Moment bounds for a dimer of corner-sharing t₂g ions with seven electrons

The cluster has six orbitals and seven electrons, with model parameters in eV:
- ion A: orbitals xz, yz and xy at ε = 0; U = 2, J = 0.3
- ion B: orbitals xz, yz and xy at ε = −1; U = 2, J = 0.3
Each atom has Σ εᵢnᵢ + U Σ nᵢ↑nᵢ↓, plus Kanamori's (U − 5J/2)nᵢnⱼ − 2J Sᵢ·Sⱼ + J(c†ᵢ↑c†ᵢ↓cⱼ↓cⱼ↑ + h.c.) for each pair of its orbitals. The hopping −t Σσ (c†ᵢσ cⱼσ + h.c.) has t = 0.5 for A(xz)–B(xz) and A(yz)–B(yz).

E(S) is this finite model's lowest energy with total spin S, measured from 7.4 eV, the rounded minimum without hopping. Do high-degree operators on single atoms or bilinears between atoms give the better lower bound?

Bounds are rounded outwards (lower ones down, upper ones up). Gaps and percentages come from the printed numbers.

Writing n(s) for n electrons with spin s, the interacting atoms have these lowest energies at and near their fillings:
- A: 2(0) at 1.7; 2(1) at 1.1; 3(1/2) at 4.2; 3(3/2) at 3.3; 4(0) at 8.7; 4(1) at 8.1
- B: 3(1/2) at 1.2; 3(3/2) at 0.3; 4(0) at 4.7; 4(1) at 4.1; 5(1/2) at 9

Without hopping, a lowest state has 3(3/2) on A and 4(1) on B, at 3.3 + 4.1. With it, numerical eigenvectors give E(1/2) ≤ −0.5813, E(3/2) ≤ −0.4135 and E(5/2) ≤ −0.2071. For certified lower bounds we minimize ⟨H⟩ over symmetric moments that make ⟨X†Y⟩ positive semidefinite for X and Y in one list for the whole cluster, in a state annihilated by Σnᵢ − 7, by the total Sᶻ − S and S⁺, and by operators that lead to an impossible sector. The list always has 1, c, c† and the bilinears within each atom.

One route adds the bilinears between atoms, which gives the D, Q and G conditions. The other makes each interacting atom's density matrix positive, and adds the spin-½ parts of its cubic operators c†cc and quintic ones c†c†ccc, with adjoints, in which just one orbital, a hopping one, appears an odd number of times. For example, with A's orbitals numbered in order, the commutator of c₁↑ with that atom's energy is 2n₁↓c₁↑ + 1.1n₂↑c₁↑ + 1.4n₂↓c₁↑ − 0.3S⁻₂c₁↓ + 0.3c†₁↓c₂↓c₂↑ + 1.1n₃↑c₁↑ + 1.4n₃↓c₁↑ − 0.3S⁻₃c₁↓ + 0.3c†₁↓c₃↓c₃↑. Spin dressing adds Sᶻc↑ + S⁻c↓, with an ion's spin and another atom's hopping electron.

constraints | moments for each S | seconds | E(1/2) ≥ | E(3/2) ≥ | E(5/2) ≥ | gap/|E(1/2)|
atomic density matrices | 156, 156, 156 | 0.5 | −1.815 | −1.109 | −0.2072 | 212%
those + cubic | 282, 282, 282 | 1.4 | −0.751 | −0.646 | −0.2072 | 29%
those + cubic + quintic | 1612, 1612, 1612 | 47 | −0.688 | −0.581 | −0.2072 | 18%
DQG | 116, 116, 116 | 0.5 | −0.6552 | −0.4710 | −0.2072 | 13%
DQG + atomic density matrices | 192, 192, 192 | 1.3 | −0.6518 | −0.4699 | −0.2072 | 12%
both routes | 1620, 1620, 1620 | 75 | −0.5948 | −0.4349 | −0.2072 | 2.3%
both + spin dressing | 1778, 1778, 1778 | 70 | −0.5881 | −0.4321 | −0.2072 | 1.2%

For the doublet, which hopping takes down to −0.581 eV, the atomic route leaves 1.4 times the gap that DQG does. The trial states put the quartet 167.8 meV above the doublet, and the table proves at least 149.2 meV. These are some uncertified optimal moments for S = 1/2, each rounded on its own, where a hop is Σσ (c†c + h.c.).

mean of | first row | with cubic | DQG | last row | trial state, symmetrized
electrons in A(xz) | 1.000 | 1.069 | 1.046 | 1.023 | 1.020
electrons in A(xy) | 1.000 | 1.000 | 1.028 | 1.000 | 1.000
electrons in B(xz) | 1.018 | 1.300 | 1.093 | 0.997 | 0.982
electrons in B(xy) | 1.965 | 1.261 | 1.695 | 1.960 | 1.995
spin squared on A | 3.381 | 3.040 | 3.038 | 3.177 | 3.197
spin squared on B | 2.000 | 2.027 | 1.835 | 1.669 | 1.651
hop A(xz)–B(xz) | 1.925 | 1.239 | 1.171 | 1.165 | 1.164
spin product of A and B | −2.315 | −2.158 | −2.062 | −2.048 | −2.049

Scaling every hopping changes the comparison as follows, leaving out S = 5/2 (within 1 meV throughout).

S | factor | E(S) ≤ | with cubic | gap | DQG | gap
1/2 | 0.25 | −0.0349 | −0.0597 | 71% | −0.0509 | 46%
1/2 | 0.5 | −0.1418 | −0.2237 | 58% | −0.1849 | 30%
1/2 | 2 | −2.0922 | −2.1857 | 4.5% | −2.1447 | 2.5%
1/2 | 4 | −5.7967 | −5.8088 | 0.21% | −5.8146 | 0.31%
3/2 | 0.25 | −0.0226 | −0.0480 | 112% | −0.0321 | 42%
3/2 | 0.5 | −0.0939 | −0.1889 | 101% | −0.1252 | 33%
3/2 | 2 | −1.5707 | −1.818 | 16% | −1.6009 | 1.9%
3/2 | 4 | −4.3632 | −4.561 | 4.5% | −4.3762 | 0.30%